¹²²Pm in the d5/2–g7/2 shell model with a quadrupole force

¹²²Pm is modelled as eleven protons and eleven neutrons outside an inert ¹⁰⁰Sn core, in the finite basis of the orbits 1d5/2 and 0g7/2 at ε = 0 and 0.2 MeV. They interact only through the force −0.04 MeV·(r₁r₂/b²)² P₂(cos θ₁₂) between distinct nucleons, for oscillator orbitals of length b. Bound the ground-state energy E, the lowest of 11,076 levels.

Bounds are rounded outwards (lower ones down, upper ones up). Gaps come from the printed numbers.

Diagonal elements of the interaction V, in MeV:
d5/2–d5/2, J = 0…5: −0.277, −0.182, −0.028, 0.115, 0.138, −0.099
d5/2–g7/2, J = 1…6: −0.250, −0.107, 0.021, 0.152, 0.114, −0.127 (T = 0) and −0.244, −0.123, 0.045, 0.125, 0.129, −0.104 (T = 1)
g7/2–g7/2, J = 0…7: −0.288, −0.233, −0.134, −0.014, 0.096, 0.151, 0.096, −0.134
Between J = 0 pairs in d5/2, g7/2, V ≈ [−0.277, −0.024; −0.024, −0.288].

Average over all determinants of protons (d5/2)⁶ (g7/2)⁵, neutrons (d5/2)⁶ (g7/2)⁵. Pair counts times means of the unrounded V, isospin 0 then 1, are 21·(−0.0395) + 45·0.0553 for d5/2–d5/2, 30·(−0.0034) + 90·0.0034 for d5/2–g7/2 and 14.0625·(−0.0320) + 30.9375·0.0412 for g7/2–g7/2. With Σε = 2, this centroid gives E ≤ 4.69.

H is the sum over 231 pairs of V + (ε₁ + ε₂)/21, whose lowest eigenvalues, with their (J, T), are at least −0.297 (0, 1), −0.294 (1, 0), −0.249 (0, 1), −0.235 (1, 1), −0.219 (1, 0), −0.201 (2, 1), −0.124 (1, 0), −0.120 (5, 0), −0.118 (6, 0) and −0.117 (6, 1). So E ≥ 231·(−0.297) ≥ −68.61. By Yang's bound one pair state holds at most 22·8/(2·28) = 22/7 pairs, so filling the multiplets gives E ≥ (66/7)·(−0.297) + (66/7)·(−0.294) + (66/7)·(−0.249) + (198/7)·(−0.235) + (66/7)·(−0.219) + (330/7)·(−0.201) + (66/7)·(−0.124) + (242/7)·(−0.120) + (286/7)·(−0.118) + 33·(−0.117) ≥ −40.11.

Minimizing ⟨H⟩ over two-body density matrices that obey necessary conditions gives a lower bound. Coupled to good angular momentum, the matrix has 43 entries. D, Q and G require ⟨O†O⟩ ≥ 0 for O = aa, a†a† and a†a, and T1 and T2 require ⟨O†O + OO†⟩ ≥ 0 for a†a†a† and a†a†a, in blocks labelled by the rank and isospin of O. Where a row's optimum clearly violates a block not yet imposed, one is named.
conditions | blocks, largest size | E ≥ | gap | violated eigenvalue | time
D | 14, 3 | −68.58 | 3156% | G(1, 0): −21 | 20 ms
DQ | 28, 3 | 0.03 | 107% | G(1, 0): −1.4 | 30 ms
DG | 30, 4 | −1.44 | 172% | Q(4, 1): −0.18 | 50 ms
DQG | 44, 4 | 1.98 | 20% | T2(9/2, 1/2): −0.10 | 60 ms
+T1 | 63, 17 | 1.98 | 20% | T2(9/2, 1/2): −0.10 | 0.1 s
+T2 | 84, 49 | 2.24 | 8.9% | – | 0.6 s
From above, Hartree–Fock (0.3 s) gives 2.85 and diagonalization (11,076 states, 4 s) gives 2.44. So 2.24 ≤ E ≤ 2.44 MeV, with the lower bound from the +T2 row, whose own certificate isn't printed. Gaps to that upper bound are shares of 2.25 MeV, the trial state's gain below the centroid.

In the trial state, the DQG certificate's squares make up its gap of 0.46 MeV (G 55%, Q 45%). Of its 16 G blocks, these matter most. Listed, from unrounded values, are the lowest eigenvalue at the DQ optimum, the MeV lost if the block is dropped, its squares' value in the trial state, and the main transitions in its leading square.
block | eigenvalue | loss | value | transitions
(3, 0) | −1.42 | 0.25 | 0.18 | 46% g7/2→g7/2, 30% d5/2→d5/2, 22% g7/2→d5/2
(0, 1) | 0.07 | 0.087 | 0.01 | 100% g7/2→g7/2
(1, 0) | −1.42 | 0.074 | 0.01 | 87% g7/2→g7/2, 13% g7/2→d5/2
(1, 1) | −0.24 | 0.045 | 0.03 | 94% g7/2→g7/2, 6% g7/2→d5/2

The orbits' occupations (uncertified), and the number of pairs in the fullest J = 0 isotriplet, with I the total spin:
optimum | d5/2 | g7/2 | pairs | ⟨I²⟩
DQ | 11.67 | 10.33 | 15.99 | −368.9
DQG | 10.71 | 11.29 | 2.56 | 8.8
+T1 | 10.71 | 11.29 | 2.56 | 8.8
+T2 | 10.32 | 11.68 | 2.67 | 15.0
Hartree–Fock | 10.35 | 11.65 | 2.29 | 31.4
diagonalization | 10.32 | 11.68 | 2.61 | 0

With ⟨H⟩ ≤ 2.44 added, the last rung proves that the lowest state has, on average, 9.03 to 11.18 nucleons in d5/2 and 10.82 to 12.97 in g7/2. So d5/2 holds at least 0.82 fewer than the 12 of simple filling.